Certified correlations of a spin-(2, ½, ½, ½, ½) Heisenberg strip with five sites, two triangles and one pendant spin per cell

Each cell n ∈ ℤ has spins aₙ, bₙ, cₙ, dₙ and fₙ of lengths 2, ½, ½, ½ and ½ (ħ = 1), and

H = Σₙ [aₙ·bₙ + aₙ·cₙ + fₙ·aₙ₊₁ + 2 (aₙ·dₙ + dₙ·aₙ₊₁) + cₙ·dₙ + dₙ·fₙ].

Bound the mean of O = aₙ·dₙ, averaged over n, in every ground state, and then other correlations.

Bounds, including those on probabilities, are rounded outwards (lower ones down, upper ones up). Widths and probabilities come from the printed bounds.

The spectrum of O runs from −1.5 to 1. A matrix-product state of bond dimension χ = 48 has energy at most U = −8.4241 per cell. A ground state of H is a trial state for H + tΣₙO, so if that operator's energy is at least L(t), then t⟨O⟩ ≥ L(t) − U.

For t = 2, that operator is the sum of the translates of

K = a₂·b₂ + a₂·c₂ + 0.84 f₁·a₂ + 0.16 f₂·a₃ + 4 a₂·d₂ + 2 d₂·a₃ + c₂·d₂ + d₂·f₂.

The lowest sectors of K begin at −11.3073 for total spin 3/2, −11.302 for 5/2 and −10.156 for 7/2. So ⟨O⟩ ≥ (−11.308 + 8.4241)/2 ≥ −1.442.

For t = −1, take

K = a₁·b₁ + a₁·c₁ + f₁·a₂ + a₁·d₁ + 2 d₁·a₂ + c₁·d₁ + d₁·f₁.

The lowest sectors of K begin at −6.672 for total spin 0, −7.124 for 1 and −7.776 for 2. So ⟨O⟩ ≤ (−7.776 + 8.4241)/(−1) ≤ −0.648.

Averaged over translations, any state's density matrix on the consecutive sites f₁, a₂, b₂, c₂, d₂, f₂, a₃, b₃, c₃ (written f₁…c₃) has equal marginals on its first and last four spins. Minimizing the energy over all such matrices, at round values of t picked with hindsight from the optimization below, gives:

t | L(t) | ⟨O⟩
−2 | −7.308 | ≤ −0.558
−1 | −7.610 | ≤ −0.814
−0.5 | −8.093 | ≤ −0.662
1 | −9.936 | ≥ −1.512
2 | −11.295 | ≥ −1.436
5 | −15.586 | ≥ −1.433

With t optimized for each side, and shown rounded, the interval closes as follows. Each row rests on separate certificates, which are not printed. Widths are fractions of the operator's spectral range.

best cluster tried of each length, by L(0) | L(0) | best t (lower, upper) | ⟨O⟩ | width | time
a₁…a₂ | −8.826 | 5.8, −1.328 | −1.470 to −0.678 | 32% | 0.8 s
f₁…a₃ | −8.708 | 3.27, −1.1266 | −1.429 to −0.728 | 28% | 0.6 s
d₁…a₃ | −8.665 | 3.08, −1.0207 | −1.426 to −0.813 | 25% | 1 s
f₁…c₃ | −8.664 | 3.1, −1.02 | −1.426 to −0.814 | 24% | 1 s

Without any U, f₁…c₃ allows −1.5 to 1; with U = −6.49999 (χ = 1), −1.5 to 0.402; with U = −7.991 (χ = 2), −1.495 to −0.459; with U = −8.332 (χ = 4), −1.451 to −0.728.

The same method bounds other means. The last two columns, from the density matrix that gives L(0) and from the trial state, are uncertified.

operator | spectral range | proved on f₁…c₃ | width | at L(0) | trial state
aₙ·bₙ | 2.5 | −1.5 to −1.122 | 15% | −1.434 | −1.406
aₙ·cₙ | 2.5 | −1.5 to −1.096 | 16% | −1.448 | −1.415
aₙ·dₙ | 2.5 | −1.426 to −0.814 | 24% | −1.200 | −1.156
cₙ·dₙ | 1 | 0.101 to 0.25 | 15% | 0.232 | 0.218
bₙ·cₙ | 1 | 0.150 to 0.25 | 10% | 0.250 | 0.250
bₙ·dₙ | 1 | 0.129 to 0.25 | 12% | 0.235 | 0.225
cₙ·fₙ | 1 | −0.075 to 0.25 | 33% | 0.183 | 0.148
bₙ·fₙ | 1 | −0.052 to 0.25 | 30% | 0.189 | 0.157
cₙ·aₙ₊₁ | 2.5 | −1.296 to −0.058 | 50% | −0.822 | −0.643

These averages over n have consequences. The spins aₙ and bₙ are entangled for at least some n, as −1.122 < −1, the limit for separable states. The spins aₙ and cₙ are entangled for at least some n, as −1.096 < −1. The spins aₙ and dₙ add up to 3/2 with mean probability 72.5 to 97.1%. The term cₙ·dₙ has a positive mean energy, at least 0.101. The signs of ⟨cₙ·fₙ⟩ and ⟨bₙ·fₙ⟩ stay open.